Hydrogen in a hard sphere with a field gradient

In atomic units and without spin, H = ½p² − 1/r − 0.06(2z² − x² − y²) in the continuum ball r < 3, with ψ = 0 at its wall. Enclose E, the lowest level with L_z = 0 and even parity in z. Levels are counted within that sector.

Bounds are rounded outwards (lower ones and floors down, upper ones up). Gaps come from the printed numbers.

Split off U = −0.06(2z² − x² − y²), which is at least −1.08 in the ball. The rest separates, and local energies bound its first levels:
level | orbital | at least | with U = −1.08
1 | 1s | −0.424 | −1.504
2 | 2s | 1.111 | 0.031
3 | 3d | 1.292 | 0.212
4 | 5g | 3.237 | 2.157

Try f = (3 − r)Y(0, 0), where Y(ℓ, m) are normalized spherical harmonics with Condon–Shortley signs.
  (2z² − x² − y²)Y(0, 0) = r²[(2√5/5)Y(2, 0)], and ⟨r²⟩ = 18/7.
With ⟨½p²⟩ = 5/9 and ⟨1/r⟩ = 5/6, E ≤ 5/9 − 5/6 ≤ −0.277, and the variance is 0.3210. Temple's bound E ≥ ⟨H⟩ − variance/(ρ − ⟨H⟩) needs a floor ρ under level 2 but above ⟨H⟩, and 0.031 is one.

To raise it, replace U by sU − 1.08(1 − s), so that every level rises with s. A floor ρ for one level then stays valid at larger s. There, each negative root of (H − ρ)v = μ(H − ρ)²v in a basis gives a floor ρ + 1/μ for one of the levels below (Lehmann). With 56 polynomials, and each s chosen beforehand from their Ritz values:
s | floor used | new floors, from level 1 | seconds, given the matrices
1 | 2.157 for level 4 | −0.433, 0.954, 1.301 | 0.005
With ρ = 0.954 as the floor for level 2, the single function f gives about −0.2778 − 0.3210/1.232, so E ≥ −0.54. Four orthogonal functions, each normalized, do better:
function | row of H | row of H² | coefficient
(3 − r)Y(0, 0) | −0.278, 0.441, −0.167, 0 | 0.398, 0.519, −0.252, −0.192 | 20
(3 − r)(r − 3/2)Y(0, 0) | 0.441, 1.167, −0.176, −0.122 | 0.519, 3.157, −0.700, −1.072 | −2
r²(3 − r)Y(2, 0) | −0.167, −0.176, 1.343, 0.788 | −0.252, −0.700, 3.571, 9.316 | 4
r²(3 − r)(r − 21/10)Y(2, 0) | 0, −0.122, 0.788, 4.604 | −0.192, −1.072, 9.316, 42.248 | −1
That mixture has ⟨H⟩ ≈ −146.416/421 ≈ −0.348, ⟨H²⟩ ≈ 129.436/421 ≈ 0.307 and variance 0.186, so −0.50 ≤ E ≤ −0.34.

Lehmann's lower bound is Temple's for the best mixture. Here it and Ritz's upper bound use polynomials in r, x, y and z that vanish at the wall, and Δ ≈ 1.39 is the distance to level 2.
degree | functions | Lehmann from 0.031 | Lehmann from 0.954 | Ritz | gap/Δ | seconds, given the matrices
1 | 1 | −1.4 | −0.54 | −0.27 | 0.19 | 0.004
2 | 2 | −0.75 | −0.500 | −0.401 | 0.071 | 0.005
3 | 4 | −0.486 | −0.4368 | −0.4298 | 0.0050 | 0.006
4 | 6 | −0.4348 | −0.43288 | −0.43244 | 3.2e-4 | 0.005
5 | 9 | −0.43281 | −0.432573 | −0.432528 | 3.2e-5 | 0.007
7 | 16 | −0.4325416 | −0.43254023 | −0.43253972 | 3.7e-7 | 0.003

The best function has ⟨2z² − x² − y²⟩ ≈ 0.302 (f has 0), and its largest weights are 0.99453 on Y(0, 0), 0.00545 on Y(2, 0) and 1.6e-5 on Y(4, 0) (uncertified).

Scaling the applied field:
factor | steps in s | level 2's floor before | after | lower | upper
0.1 | 0 | 1.003 | 1.003 | −0.42405 | −0.42404
0.3 | 1 | 0.787 | 1.094 | −0.42469 | −0.42468
0.7 | 1 | 0.355 | 1.024 | −0.42804 | −0.42803
1 | 1 | 0.031 | 0.954 | −0.43255 | −0.43253
1.3 | 1 | −0.293 | 0.878 | −0.43899 | −0.43898